Free energy of a three-state model with exclusions on the square lattice

Each site of the infinite square lattice is in one of the states a, b, c. Nearest neighbours may not form the pairs ac, bb or cc, in either order. The states have activities (1, 3, 2). Bound κ = lim Z^(1/N), where Z sums these weights on a rectangle of N sites with free boundaries. The free energy per site is −kT ln κ.

Bounds are rounded outwards (lower ones down, upper ones up), and the gaps between them come from the printed numbers.

Let λₙ and μₙ be the growth factors of Z per row on an open strip and on a cylinder, with rows of n sites. Building Z column by column instead uses a matrix S that is symmetric, because the weights are mirror symmetric. Rayleigh's principle for S, with half of a strip as trial vector, gives κ^(n−m) ≥ λₙ/λₘ for odd m < n, and tr Sⁿ gives κⁿ ≤ μₙ for even n (Calkin–Wilf).

Each growth factor is the top eigenvalue of a transfer matrix T. Rows equivalent under spatial symmetry form one class. Entry (i, j) sums the weights of all rows of class j that can follow one of class i. Rows that are forbidden, or that nothing can follow, are left out.

Strip of 1, on a, b, c: T = [1 3 0; 1 0 2; 0 3 0] has the characteristic factor x³ − x² − 9x + 6, so λ₁ ≈ 3.2176.
Strip of 2, on aa, ab, bc: T = [1 6 0; 1 3 6; 0 3 6] has the characteristic factor x³ − 10x² + 3x + 36, so λ₂ ≈ 9.2556. Closing it changes nothing, so μ₂ = λ₂.
Strip of 3, on aaa, aab, aba, abc, bab, bcb, cbc: T = [1 6 3 0 9 0 0; 1 3 3 6 0 0 0; 1 6 0 0 9 18 0; 0 3 0 0 9 18 0; 1 0 3 12 0 0 12; 0 0 3 12 0 0 12; 0 0 0 0 9 18 0] maps (11, 8, 21, 20, 20, 19, 19) to (302, 218, 581, 546, 542, 531, 522), so 542/20 ≤ λ₃ ≤ 531/19. Numerically, λ₃ ≈ 27.528.
Cylinder of 3, on aaa, aab: T = [1 9; 1 6], so μ₃ = (7 + √61)/2 ≈ 7.4051.
Strip of 4, on aaaa, aaab, aaba, aabc, abab, abcb, baab, babc, bcbc: T = [1 6 6 0 18 0 9 0 0; 1 3 6 6 9 0 0 18 0; 1 6 3 0 9 18 9 0 0; 0 3 0 0 9 18 9 0 0; 1 3 3 6 9 18 0 18 36; 0 0 3 6 9 18 0 18 36; 1 0 6 12 0 0 0 0 0; 0 3 0 0 9 18 0 18 36; 0 0 0 0 9 18 0 18 36] maps (14, 19, 18, 17, 48, 47, 4, 46, 45) to (1136, 1541, 1496, 1371, 3953, 3882, 326, 3783, 3726), so 1371/17 ≤ λ₄ ≤ 1496/18. Numerically, λ₄ ≈ 82.549.
Cylinder of 4, on aaaa, aaab, abab, abcb, bcbc: T = [1 12 18 0 0; 1 9 9 18 0; 1 6 9 36 36; 0 3 9 36 36; 0 0 9 36 36] maps (15, 20, 54, 53, 52) to (1227, 1635, 4401, 4326, 4266), so 4401/54 ≤ μ₄ ≤ 4266/52. Numerically, μ₄ ≈ 81.789.
Cylinder of 6, on aaaaaa, aaaaab, aaabab, aaabcb, aabaab, ababab, ababcb, abcbcb, bcbcbc: T = [1 18 54 0 27 54 0 0 0; 1 15 36 18 18 27 54 0 0; 1 12 27 36 9 27 108 108 0; 0 3 18 36 9 27 108 108 0; 1 12 18 36 18 0 0 0 0; 1 9 27 54 0 27 162 324 216; 0 3 18 36 0 27 162 324 216; 0 0 9 18 0 27 162 324 216; 0 0 0 0 0 27 162 324 216] maps (18, 24, 62, 61, 5, 174, 172, 169, 167) to (13329, 17784, 45747, 44955, 3708, 128592, 126774, 125046, 123390), so 44955/61 ≤ μ₆ ≤ 3708/5. Numerically, μ₆ ≈ 738.90.

Each eigenvalue lies between a Rayleigh quotient and the largest ratio (Tv)ᵢ/vᵢ of a positive vector (Collatz–Wielandt), and what follows uses those enclosures unrounded, or the exact values. The table takes the best m, and gives the least gap so far in ln κ over the estimated entropy, Δ ≈ 0.328 per site.
n | m | κ ≥ | κ ≤ | gap/Δ | time
2 | 1 | 2.8765 | 3.0424 | 17% | <0.01 s
3 | 1 | 2.9249 | – | 12% | <0.01 s
4 | 3 | 2.9987 | 3.0073 | 0.87% | <0.01 s
5 | 3 | 3.0018 | – | 0.56% | <0.01 s
6 | 5 | 3.00629 | 3.00676 | 0.048% | 0.02 s
7 | 5 | 3.00646 | – | 0.030% | <0.01 s
8 | 7 | 3.006712 | 3.006739 | 0.0027% | 0.07 s
9 | 7 | 3.006722 | – | 0.0017% | 0.05 s
10 | 9 | 3.0067363 | 3.0067378 | 0.00015% | 0.9 s
11 | 9 | 3.00673684 | – | 9.7×10⁻⁵% | 0.7 s
12 | 11 | 3.006737655 | 3.006737738 | 8.4×10⁻⁶% | 9 s

Parity matters here: μ₃^(1/3) = 1.949 is below κ. The trial vector may also weight the states a, b, c along each side of the strip: (1, 30, 1) lifts √(λ₃/λ₁) from 2.9249 to 3.0011, and (1, 30, 1) lifts √(λ₅/λ₃) from 3.00180 to 3.00655.

Altogether 1.100855655 ≤ ln κ ≤ 1.100855684. With all weights raised to the powers 1 ∓ 0.0005, μ₁₂ gives κ ≤ 3.005575382 and κ ≤ 3.007900601. As ln κ is convex in that power, chords to κ ≥ 3.006737655 bound its slope, the mean log weight per site: 0.77326 ≤ ⟨ln w⟩ ≤ 0.77342. So the entropy has 0.32743 ≤ ln κ − ⟨ln w⟩ ≤ 0.32760.